Bounds on Li₂H₂⁶⁺ (60° rhombus, R = 0.8 bohr) carried over from other molecules

Two electrons move in the continuum around fixed nuclei: Li(1), H(1), Li(2) and H(2) go round a rhombus of side R, whose angle at Li(1) is 60°, where R = 0.8. In atomic units Ĥ = h₁ + h₂ + 1/r₁₂, with h = −∇²/2 − 3/r_Li(1) − 1/r_H(1) − 3/r_Li(2) − 1/r_H(2). Energies omit the nuclear repulsion, 1/0.8 + 4·3/0.8 + 9/1.3856 ≈ 22.745. The point group is D2h, with Li(1) at (0.69, 0, 0), H(1) at (0, 0.40, 0), Li(2) at (−0.69, 0, 0) and H(2) at (0, −0.40, 0). How well do certified results for other charges and sizes bound the energy E of its lowest singlet and triplet, with no new integral?

Bounds are rounded outwards (lower ones down, upper ones up), with L/κ and its weighted sum rounded down and the cost of missing charge up. Percentages come from the printed numbers.

Let another molecule have the certified lower bound L, and fit on some of these centres when enlarged κ times. Scaling gives κT − ΣZ/r + 1/r₁₂ ≥ L/κ with its charges Z, where T is the kinetic energy. Averaging over equivalent placings shares those charges out. From a library of solved molecules of comparable charge and size, a linear program picks some, with weights w that use no more repulsion than Ĥ has (Σw ≤ 1), and leave a share t = 1 − Σwκ ≥ 0 of T. If charges totalling z are missing once w is rounded down, they and tT are bounded like a hydrogenic atom, which costs z²/t for singlets and 5z²/(8t) for triplets. Then E is at least Σ wL/κ less that cost. Each row names a molecule, its charges and the centres that it is put on, and κ is the first two centres' distance here over that in the molecule (rounded up if irrational). The linear program is run with molecules of up to two, three and then four centres, and a run is left out if it closes under a tenth of the remaining gap to the direct upper bound below.

singlets of diatomics | L | κ | Z at Li(1) | Z at H(1) | L/κ | w
Li₂⁴⁺ (3, 3) on H(1), H(2) | −13.512 | 0.8/1.25 = 0.64 | 0 | 3 | −21.113 | 0.333
B₂⁸⁺ (5, 5) on Li(1), Li(2) | −32.327 | 1.385641/1.25 ≈ 1.10852 | 5 | 0 | −29.163 | 0.237
C₂¹⁰⁺ (6, 6) on Li(1), Li(2) | −50.861 | 1.385641/0.8 ≈ 1.73206 | 6 | 0 | −29.365 | 0.302
weighted sum |  | 0.99892136 | 2.997 | 0.999 | −22.8105 | 0.872

With z = 2·0.003 + 2·0.001 and t = 0.00107864, E ≥ −22.8105 − 0.0594 = −22.8699.

singlets of up to three centres | L | κ | Z at Li(1) | Z at H(1) | L/κ | w
He₂H³⁺ (2, 1, 2) on Li(1), H(1), Li(2) | −7.302 | 0.8/1.25 = 0.64 | 2 | 0.5 | −11.410 | 0.3125
Li₂He⁶⁺ (3, 2, 3) on Li(1), H(1), Li(2) | −16.755 | 0.8/1 = 0.8 | 3 | 1 | −20.944 | 0.375
Be₂Li⁹⁺ (4, 3, 4) on Li(1), H(1), Li(2) | −40.544 | 0.8/0.5 = 1.6 | 4 | 1.5 | −25.340 | 0.3125
weighted sum |  | 1 | 3 | 1 | −19.3384 | 1

No charge is missing, so E ≥ −19.3384.

singlets of up to four centres | L | κ | Z at Li(1) | Z at H(1) | L/κ | w
Be₂H⁷⁺ (4, 1, 4) on Li(1), H(1), Li(2) | −29.871 | 0.8/0.5 = 1.6 | 4 | 0.5 | −18.670 | 0.107
Be₂Li⁹⁺ (4, 3, 4) on Li(1), H(1), Li(2) | −40.544 | 0.8/0.5 = 1.6 | 4 | 1.5 | −25.340 | 0.25
C₂¹⁰⁺ (6, 6) on Li(1), Li(2) | −50.861 | 1.385641/0.8 ≈ 1.73206 | 6 | 0 | −29.365 | 0.071
He₂H₂⁴⁺ (2, 1, 2, 1) on Li(1), H(1), Li(2), H(2) | −8.196 | 0.8/1.5 = 8/15 | 2 | 1 | −15.368 | 0.571
weighted sum |  | 149806439/150000000 | 2.996 | 0.9995 | −19.1928 | 0.999

With z = 2·0.004 + 2·0.0005 and t = 193561/150000000, E ≥ −19.1928 − 0.0628 = −19.2556. From above, the library's best singlet trial function for this shape, that of He₂H₂⁴⁺ (2, 1, 2, 1) on Li(1), H(1), Li(2), H(2), with κ = 8/15, has T ≤ 3.201, 1/r₁₂ ≤ 0.608 and Σ1/r ≥ 2.150 at Li(1)/Li(2) and 1.701 at H(1)/H(2), so E ≤ 3.201/(8/15)² + (0.608 − 6·2.150 − 2·1.701)/(8/15) ≤ −18.172.

triplets of diatomics | L | κ | Z at Li(1) | Z at H(1) | L/κ | w
Li₂⁴⁺ (3, 3) on Li(1), Li(2) | −11.508 | 1.385641/2 ≈ 0.69283 | 3 | 0 | −16.611 | 0.433
Be₂⁶⁺ (4, 4) on Li(1), Li(2) | −20.686 | 1.385641/1.5 ≈ 0.92377 | 4 | 0 | −22.394 | 0.249
B₂⁸⁺ (5, 5) on H(1), H(2) | −38.708 | 0.8/0.6 = 4/3 | 0 | 5 | −29.031 | 0.2
C₂¹⁰⁺ (6, 6) on Li(1), Li(2) | −49.728 | 1.385641/0.8 ≈ 1.73206 | 6 | 0 | −28.711 | 0.116
weighted sum |  | 74819981/75000000 | 2.991 | 1 | −21.9054 | 0.998

With z = 2·0.009 and t = 180019/75000000, E ≥ −21.9054 − 0.0844 = −21.9898.

triplets of up to three centres | L | κ | Z at Li(1) | Z at H(1) | L/κ | w
He₂H³⁺ (2, 1, 2) on Li(1), H(1), Li(2) | −7.052 | 0.8/1.25 = 0.64 | 2 | 0.5 | −11.019 | 0.3125
Li₂He⁶⁺ (3, 2, 3) on Li(1), H(1), Li(2) | −16.287 | 0.8/1 = 0.8 | 3 | 1 | −20.359 | 0.375
Be₂Li⁹⁺ (4, 3, 4) on Li(1), H(1), Li(2) | −36.773 | 0.8/0.5 = 1.6 | 4 | 1.5 | −22.984 | 0.3125
weighted sum |  | 1 | 3 | 1 | −18.2606 | 1

No charge is missing, so E ≥ −18.2606. From above, the library's best triplet trial function for this shape, that of He₂H₂⁴⁺ (2, 1, 2, 1) on Li(1), H(1), Li(2), H(2), with κ = 8/15, has T ≤ 3.980, 1/r₁₂ ≤ 0.465 and Σ1/r ≥ 2.344 at Li(1)/Li(2) and 1.535 at H(1)/H(2), so E ≤ 3.980/(8/15)² + (0.465 − 6·2.344 − 2·1.535)/(8/15) ≤ −17.262.

Solving this system directly shows the losses. In brackets is each bound's distance from the direct upper bound, relative to the ionization energy (the ion's ground energy, from a separate trial function, less this level's upper bound: −9.984 + 18.656 = 8.672 for ¹Ag, −9.984 + 17.767 = 7.783 for ³B₃u):

spin | direct enclosure | direct, without electron repulsion | carried lower bounds | carried upper bound
singlet | [−18.656135, −18.656107] | −19.990 (15%) | −22.8699 (49%), −19.3384 (7.9%), −19.2556 (6.9%) | −18.172 (5.6%)
triplet | [−17.7672333, −17.7672065] | −18.629 (11%) | −21.9898 (54%), −18.2606 (6.3%) | −17.262 (6.5%)